Local energies for two electrons on a wheel with five spokes

The bonds ⟨ij⟩ are 1–2, 1–5, 1–6, 2–3, 2–6, 3–4, 3–6, 4–5, 4–6, 5–6. An up and a down electron hop with amplitude −t, and have energy U on the same site and V on bonded sites. Enclose the lowest eigenvalue E₀ for
  (a) t = 1; U = 6; V = 0
  (b) t = 3 on 1–2, 1–5, 2–3, 3–4, 4–5 and 1 elsewhere; U = 6; V = 0
  (c) t = 1; U = 12; V = 2

Bounds are rounded outwards (lower ones down, upper ones up). Percentages come from the rounded numbers as printed.

(a) Let ψ depend on the particles' sites, in the order named. No off-diagonal element is positive, so by Perron–Frobenius some ground state is nonnegative and has every symmetry. Up to the site permutations (1 2 3 4 5) and (1 2)(3 5), and exchanging the electrons, the amplitudes (with their weights) are ψ₁ on [1,1] (5), ψ₂ on [1,2] (10), ψ₃ on [1,3] (10), ψ₄ on [1,6] (10), ψ₅ on [6,6] (1). The weight w counts the configurations that share an amplitude. H is symmetric for the squared norm Σ wψ², and ⟨H⟩ = Σ wψ(Hψ)/Σ wψ². On the amplitudes, H acts as
  (Hψ)₁ = 6ψ₁ − 4ψ₂ − 2ψ₄
  (Hψ)₂ = −2ψ₁ − 2ψ₃ − 2ψ₄
  (Hψ)₃ = −2ψ₂ − 2ψ₃ − 2ψ₄
  (Hψ)₄ = −ψ₁ − 2ψ₂ − 2ψ₃ − 2ψ₄ − ψ₅
  (Hψ)₅ = −10ψ₄ + 6ψ₅
The row sums are 0, −6, −6, −8, −4, so E₀ ≥ −8 (Gershgorin).

For any positive ψ, the lowest level is a weighted average of the entry-by-entry ratios Hψ/ψ, as the overlap of ψ with that nonnegative ground state shows. So the least ratio is a lower bound (Barta), while ⟨H⟩ is an upper bound. ψ = (3, 4, 4, 5, 4) gives Hψ = (−8, −24, −26, −33, −26), with ratios of about −2.67, −6, −6.5, −6.6, −6.5. The least gives E₀ ≥ −33/5 = −6.6, and ⟨H⟩ = (−120 − 960 − 1040 − 1650 − 104)/(45 + 160 + 160 + 250 + 16) = −3874/631 ≤ −6.1394.

ψ = (8, 14, 16, 20, 17) gives Hψ = (−48, −88, −100, −125, −98), with ratios of about −6, −6.29, −6.25, −6.25, −5.76. The least gives E₀ ≥ −44/7 ≥ −6.2858, and ⟨H⟩ = (−1920 − 12320 − 16000 − 25000 − 1666)/(320 + 1960 + 2560 + 4000 + 289) ≤ −6.2335.

ψ = (33, 58, 66, 82, 67) gives Hψ = (−198, −362, −412, −512, −418), with ratios of about −6, −6.24, −6.24, −6.24, −6.24. The least gives E₀ ≥ −256/41 ≥ −6.2440, and ⟨H⟩ = (−32670 − 209960 − 271920 − 419840 − 28006)/(5445 + 33640 + 43560 + 67240 + 4489) ≤ −6.2341.

Hence −6.2440 ≤ E₀ ≤ −6.2341, a gap of 0.16% of the trial energy's depth below the best unsymmetrized configuration (at 0). Numerically (uncertified) E₀ ≈ −6.23435, so the lower bound has 97% of the slack.

(b) Now
  (Hψ)₁ = 6ψ₁ − 12ψ₂ − 2ψ₄
  (Hψ)₂ = −6ψ₁ − 6ψ₃ − 2ψ₄
  (Hψ)₃ = −6ψ₂ − 6ψ₃ − 2ψ₄
  (Hψ)₄ = −ψ₁ − 2ψ₂ − 2ψ₃ − 6ψ₄ − ψ₅
  (Hψ)₅ = −10ψ₄ + 6ψ₅
The row sums are −8, −14, −14, −12, −4, so E₀ ≥ −14.

ψ = (11, 15, 17, 12, 7) gives Hψ = (−138, −192, −216, −154, −78), with ratios of about −12.55, −12.8, −12.71, −12.83, −11.14. The least gives E₀ ≥ −77/6 ≥ −12.8334, and ⟨H⟩ = (−7590 − 28800 − 36720 − 18480 − 546)/(605 + 2250 + 2890 + 1440 + 49) ≤ −12.7365.

ψ = (56, 77, 87, 62, 34) gives Hψ = (−712, −982, −1108, −790, −416), with ratios of about −12.71, −12.75, −12.74, −12.74, −12.24. The least gives E₀ ≥ −982/77 ≥ −12.7533, and ⟨H⟩ = (−199360 − 756140 − 963960 − 489800 − 14144)/(15680 + 59290 + 75690 + 38440 + 1156) ≤ −12.7375.

Hence −12.7533 ≤ E₀ ≤ −12.7375, a gap of 0.12% of the trial energy's depth below the best unsymmetrized configuration (at 0). Numerically E₀ ≈ −12.7377, so the lower bound has 99% of the slack.

(c) Now
  (Hψ)₁ = 12ψ₁ − 4ψ₂ − 2ψ₄
  (Hψ)₂ = −2ψ₁ + 2ψ₂ − 2ψ₃ − 2ψ₄
  (Hψ)₃ = −2ψ₂ − 2ψ₃ − 2ψ₄
  (Hψ)₄ = −ψ₁ − 2ψ₂ − 2ψ₃ − ψ₅
  (Hψ)₅ = −10ψ₄ + 12ψ₅
The row sums are 6, −4, −6, −6, 2, so E₀ ≥ −6.

ψ = (2, 4, 6, 5, 3) gives Hψ = (−2, −18, −30, −25, −14), with ratios of about −1, −4.5, −5, −5, −4.67. The least gives E₀ ≥ −5, and ⟨H⟩ = (−20 − 720 − 1800 − 1250 − 42)/(20 + 160 + 360 + 250 + 9) = −3832/799 ≤ −4.7959.

ψ = (5, 11, 18, 15, 9) gives Hψ = (−14, −54, −88, −72, −42), with ratios of about −2.8, −4.91, −4.89, −4.8, −4.67. The least gives E₀ ≥ −54/11 ≥ −4.9091, and ⟨H⟩ = (−350 − 5940 − 15840 − 10800 − 378)/(125 + 1210 + 3240 + 2250 + 81) ≤ −4.8230.

ψ = (19, 46, 76, 62, 37) gives Hψ = (−80, −222, −368, −300, −176), with ratios of about −4.21, −4.83, −4.84, −4.84, −4.76. The least gives E₀ ≥ −92/19 ≥ −4.8422, and ⟨H⟩ = (−7600 − 102120 − 279680 − 186000 − 6512)/(1805 + 21160 + 57760 + 38440 + 1369) ≤ −4.8277.

Hence −4.8422 ≤ E₀ ≤ −4.8277, a gap of 0.30% of the trial energy's depth below the best unsymmetrized configuration (at 0). Numerically E₀ ≈ −4.8282, so the lower bound has 97% of the slack.